Ground-state bootstrap of four capacitively coupled Josephson junctions

Superconducting islands 1, 2, 3 and 4 and the ground, 0, are joined by the junctions 1–2, 1–3 (area 0.75), 2–4 (area 0.5) and 4–0 (area 0.5). A junction of the default area, 1, has capacitance C and Josephson energy 6, in units of e²/2C. A further capacitance C joins 3–0. H = 4nᵀc⁻¹n + V, where c is the capacitance matrix in units of C, nⱼ = −i ∂/∂φⱼ counts Cooper pairs, with no cut-off, and
  V = −3 cos φ₄ − 4.5 cos(φ₁ − φ₃) − 6 cos(φ₁ − φ₂) − 3 cos(φ₂ − φ₄).
Bound the ground energy E₀ on both sides.

Bounds, including derived ones, are rounded outwards (lower ones down, upper ones up). Gaps and growth factors come from the printed numbers.

Here c = [1.75, −1, −0.75, 0; −1, 1.5, 0, −0.5; −0.75, 0, 1.75, 0; 0, −0.5, 0, 1], so the charging energy is (70n₁² + 112n₁n₂ + 60n₁n₃ + 56n₁n₄ + 80n₂² + 48n₂n₃ + 80n₂n₄ + 38n₃² + 24n₃n₄ + 64n₄²)/11. The ground state is invariant under (φ₁, φ₂, φ₃, φ₄) → (−φ₁, −φ₂, −φ₃, −φ₄). For an angle θ, write i[H, θ] = 2κm with [θ, m] = i, and V′ = i[m, V]. The stationarity of m sin tθ is the recursion 2κt⟨m cos tθ m⟩ = ⟨V′ sin tθ⟩ − ½κt³⟨cos tθ⟩. For instance, at t = 1:
  θ = φ₁ − φ₃: κ = 48/11, m = (5n₁ + 4n₂ − n₃ + 2n₄)/6, V′ = sin φ₄ + 4.5 sin(φ₁ − φ₃) + sin(φ₁ − φ₂) + sin(φ₂ − φ₄)
    ⟨m cos θ m⟩ = (99 − 96⟨cos(φ₁ − φ₃)⟩ + 22⟨cos(φ₂ − φ₃)⟩ − 22⟨cos(φ₁ − φ₃ + φ₄)⟩ + 22⟨cos(φ₁ − φ₃ − φ₄)⟩ − 99⟨cos(2φ₁ − 2φ₃)⟩ − 22⟨cos(2φ₁ − φ₂ − φ₃)⟩ − 22⟨cos(φ₁ + φ₂ − φ₃ − φ₄)⟩ + 22⟨cos(φ₁ − φ₂ − φ₃ + φ₄)⟩)/384
  θ = φ₁ − φ₂: κ = 38/11, m = (7n₁ − 12n₂ + 3n₃ − 6n₄)/19, V′ = (−18 sin φ₄ + 18 sin(φ₁ − φ₃) + 114 sin(φ₁ − φ₂) − 18 sin(φ₂ − φ₄))/19
    ⟨m cos θ m⟩ = (627 + 99⟨cos(φ₁ − φ₄)⟩ − 361⟨cos(φ₁ − φ₂)⟩ + 99⟨cos(φ₂ − φ₃)⟩ + 99⟨cos(φ₁ − φ₂ + φ₄)⟩ − 99⟨cos(φ₁ − φ₂ − φ₄)⟩ − 99⟨cos(2φ₁ − φ₂ − φ₃)⟩ − 627⟨cos(2φ₁ − 2φ₂)⟩ − 99⟨cos(φ₁ − 2φ₂ + φ₄)⟩)/1444

For a real periodic F, H is the local energy ε = (H exp F)/exp F plus a positive form in the operators ∂ⱼ − ∂ⱼF. Take
  F = 0.32 cos φ₄ + 0.54 cos(φ₁ − φ₃) + 0.78 cos(φ₁ − φ₂) + 0.32 cos(φ₂ − φ₄)
  ∂₁F = −0.54 sin(φ₁ − φ₃) − 0.78 sin(φ₁ − φ₂)
  ∂₂F = 0.78 sin(φ₁ − φ₂) − 0.32 sin(φ₂ − φ₄)
  ∂₃F = 0.54 sin(φ₁ − φ₃)
  ∂₄F = −0.32 sin φ₄ + 0.32 sin(φ₂ − φ₄)
  ε = (−62779 − 6144 cos φ₂ − 31300 cos φ₄ − 7488 cos(φ₁ − φ₄) − 58950 cos(φ₁ − φ₃) − 90900 cos(φ₁ − φ₂) − 31300 cos(φ₂ − φ₄) − 8424 cos(φ₂ − φ₃) + 8192 cos 2φ₄ + 6912 cos(φ₁ − φ₃ + φ₄) − 6912 cos(φ₁ − φ₃ − φ₄) − 7488 cos(φ₁ − φ₂ + φ₄) + 7488 cos(φ₁ − φ₂ − φ₄) + 6144 cos(φ₂ − 2φ₄) + 17496 cos(2φ₁ − 2φ₃) + 8424 cos(2φ₁ − φ₂ − φ₃) + 28899 cos(2φ₁ − 2φ₂) + 6912 cos(φ₁ + φ₂ − φ₃ − φ₄) − 6912 cos(φ₁ − φ₂ − φ₃ + φ₄) + 7488 cos(φ₁ − 2φ₂ + φ₄) + 8192 cos(2φ₂ − 2φ₄))/27500
A sum of squares proves ε ≥ −8.3, so E₀ ≥ −8.3.

At level L, an operator O combines products of up to L of V's exponentials, and of up to L − 1 with one nⱼ. Every state has ⟨O†O⟩ ≥ 0, and the ground state is stationary and has ⟨O†[H, O]⟩ ≥ 0 too. The least and greatest ⟨H⟩ that they allow bound E₀, by exactly checked semidefinite duals. The gap is from the lower bound to the best trial energy, relative to the energy gained from V, −E₀ ≈ 6.32.

L | operators | lower, from ⟨O†O⟩ alone | lower | upper | gap | seconds
1 | 13 | −7.84 | −7.29 | none | 0.15 | 0.1
2 | 77 | −6.52 | −6.395 | 0.64 | 0.011 | 37

Trial states give E₀ ≤ −1.66 (a product state) and E₀ ≤ −6.323 (all |nⱼ| ≤ 6). With constraints left out at level 2:

restriction | lower | distance from the best trial energy grows by
only multiples of one term's angle | −6.422 | ×1.4
no new operator uses φ₁ − φ₃ | −6.65 | ×4.5
no new operator uses φ₄ | −6.58 | ×3.6

The constraints bound other means too. The last two columns are uncertified.

mean of | certified at level 2, with ⟨H⟩ ≤ the trial energy | an optimum of ⟨O†O⟩ ≥ 0 at level 1 | product state
cos(φ₁ − φ₂) | [0.698, 0.744] | 0.74 | 0.30
cos(φ₁ − φ₃) | [0.587, 0.678] | 0.67 | 0.31
cos(φ₂ − φ₄) | [0.41, 0.55] | 0.56 | 0.28
cos φ₄ | [0.41, 0.55] | 0.56 | 0.55

O = −0.7 sin φ₄ + 0.9 sin(φ₁ − φ₃) − sin(φ₁ − φ₂) − 0.7 sin(φ₂ − φ₄) has zero mean, ⟨O[H, O]⟩ ≤ 4.434 and ⟨O²⟩ ≥ 0.641, so E₁ − E₀ ≤ 6.918 (diagonalization gives 2.856). Second-order perturbation theory gives −9.08, which is provably too low. The harmonic approximation min V + ½Σω, with min V ≈ −16.5 and ω ≈ 2.56, 6.93, 6.93, 6.93, gives −4.825, which is provably too high.